Which solvable potential comes closest to a donor with a Gaussian central cell?

In the continuum in three dimensions, H = −½∇² + V(r) in atomic units, with V(r) = −1/r − 8e^(−0.25r²). With n radial nodes, bound the levels (n = 0, ℓ = 3), (n = 0, ℓ = 4), (n = 0, ℓ = 6) and (n = 2, ℓ = 3) by pointwise comparison with solvable potentials. Errors, in brackets, are relative to the binding energy.

Bounds are rounded outwards (lower ones down, upper ones up). Errors and the gap come from the printed numbers; errors marked "under" are worst cases, rounded up.

Let U be V plus the centrifugal term. If U − W ≥ c everywhere, min–max puts each level above c plus W's level, and U − W ≤ c puts it below. Each c is proved in interval arithmetic, for rounded parameters. Only some of the forms tried are listed. On each side the last is the best, leaving aside any that barely improves on a simpler one. Errors are measured from the middle of the node count's interval.

For n = 0, ℓ = 3, U = −1/r − 8e^(−0.25r²) + 6/r², and a validated node count gives −1.3343 < E < −1.3342.
- The Morse form, W = ½[α²b²(e^(−2α(r − s)) − 2e^(−α(r − s)))], has the level ½[−α²(b − n − ½)²] if b > n + ½, on the whole line, which only lowers it. With α = 1.3, s = 1.43 and b = 1.69: W = 2.4134045[e^(−2.6(r − 1.43)) − 2e^(−1.3(r − 1.43))] and U − W ≥ −0.2015, tightest at r ≈ 0.88 and 1.8. Adding ½[−(1.3·1.19)²] ≈ −1.1966 gives E ≥ −1.399 (4.9%).
- The Kratzer form, W = ½[s(s − 1)/r² − b/r], has the level ½[−b²/(2n + 2s)²]. With s = 6.29 and b = 46.2: W = 16.63705/r² − 23.1/r and U − W ≤ 5.4668, tightest at r ≈ 1.3 and 2.4. Adding ½[−(46.2/12.58)²] ≈ −6.7436 gives E ≤ −1.276 (4.4%).
- The Pöschl–Teller form, W = ½[α²s(s − 1)/sinh²(αr) − α²b(b + 1) sech²(αr)], has the level ½[−α²(b − s − 2n)²] if b > s + 2n. With α = 0.53, s = 4 and b = 7.81: W = 1.6854/sinh²(0.53r) − 9.663816745 sech²(0.53r) and U − W ≤ 0.7165, tightest at r ≈ 1.3 and 2.3. Adding ½[−(0.53·3.81)²] ≈ −2.0388 gives E ≤ −1.322 (0.92%).
The gap is 5.8%. This is how far the two best curves lie from U:
r | 0.93 | 1.3 | 1.8 | 2.4 | 3.1
probability inside r | 2% | 14% | 51% | 86% | 98%
Morse, below | 0.009 | 0.071 | 0.0005 | 0.105 | 0.299
Pöschl–Teller, above | 0.051 | 0.001 | 0.009 | 0.0004 | 0.067

For n = 0, ℓ = 4, U = −1/r − 8e^(−0.25r²) + 10/r², and a validated node count gives −0.1395 < E < −0.1394.
- Morse, with α = 1.5, s = 1.7 and b = 0.969: W = 1.056331125[e^(−3(r − 1.7)) − 2e^(−1.5(r − 1.7))] and U − W ≥ −0.0261, tightest at r ≈ 0.79, 2.0 and 20. Adding ½[−(1.5·0.469)²] ≈ −0.2475 gives E ≥ −0.274 (96%).
- Pöschl–Teller, with α = 0.58, s = 5.24 and b = 7.4: W = 3.73700032/sinh²(0.58r) − 10.455312 sech²(0.58r) and U − W ≤ 0.672, tightest at r ≈ 1.5 and 2.6. Adding ½[−(0.58·2.16)²] ≈ −0.7848 gives E ≤ −0.112 (20%).

For n = 0, ℓ = 6, U = −1/r − 8e^(−0.25r²) + 21/r², and a validated node count gives −0.0102040817 < E < −0.0102040816.
- Kratzer, with s = 4.56 and b = 0.898: W = 8.1168/r² − 0.449/r and U − W ≥ −0.005892, tightest at r ≈ 47. Adding ½[−(0.898/9.12)²] ≈ −0.004848 gives E ≥ −0.01074 (5.3%).
- Morse, with α = 0.043, s = 42.2 and b = 2.04: W = 0.0038473992[e^(−0.086(r − 42.2)) − 2e^(−0.043(r − 42.2))] and U − W ≥ −0.0080879, tightest at r ≈ 35 and 59. Adding ½[−(0.043·1.54)²] ≈ −0.0021925 gives E ≥ −0.010281 (0.75%).
- Pöschl–Teller, with α = 0.018, s = 4.34 and b = 8.8: W = 0.0023482872/sinh²(0.018r) − 0.01397088 sech²(0.018r) and U − W ≥ −0.0070443, tightest at r ≈ 40 and 67. Adding ½[−(0.018·4.46)²] ≈ −0.0032224 gives E ≥ −0.010267 (0.62%).
- The oscillator form, W = ½[s(s − 1)/r² + b²r²], has the level ½[b(4n + 2s + 1)]. With s = 7 and b = 0.00242: W = 21/r² + 0.0000029282r² and U − W ≤ −0.02703, tightest at r ≈ 56. Adding ½[0.00242·15] ≈ 0.01815 gives E ≤ −0.0088 (14%).
- Pöschl–Teller, with α = 0.015, s = 7 and b = 16.2: W = 0.004725/sinh²(0.015r) − 0.031347 sech²(0.015r) and U − W ≤ 0.000168, tightest at r ≈ 53. Adding ½[−(0.015·9.2)²] ≈ −0.009522 gives E ≤ −0.00935 (8.4%).
- Coulomb, with s = 7 and b = 2: W = 21/r² − 1/r and U − W ≤ 0, tightest at r = ∞. Adding ½[−(2/14)²] ≈ −0.010204081633 gives E ≤ −0.01020408163 (under 7×10⁻⁷%).

For n = 2, ℓ = 3, U = −1/r − 8e^(−0.25r²) + 6/r², and a validated node count gives −0.02050 < E < −0.02049.
- The search found no useful lower bound of this kind.
- Oscillator, with s = 4 and b = 0.00164: W = 6/r² + 0.0000013448r² and U − W ≤ −0.02086, tightest at r ≈ 72. Adding ½[0.00164·17] ≈ 0.01394 gives E ≤ −0.0069 (66%).
- Pöschl–Teller, with α = 0.014, s = 4 and b = 17.2: W = 0.001176/sinh²(0.014r) − 0.03067792 sech²(0.014r) and U − W ≤ 0.00001, tightest at r ≈ 56 and ∞. Adding ½[−(0.014·9.2)²] ≈ −0.00829 gives E ≤ −0.0082 (60%).
- Coulomb, with s = 4 and b = 2: W = 6/r² − 1/r and U − W ≤ 0, tightest at r = ∞. Adding ½[−(2/12)²] ≈ −0.01389 gives E ≤ −0.0138 (33%).

By these comparisons, the step from (n = 0, ℓ = 3) up to (n = 0, ℓ = 4) is between 1.04 and 1.29.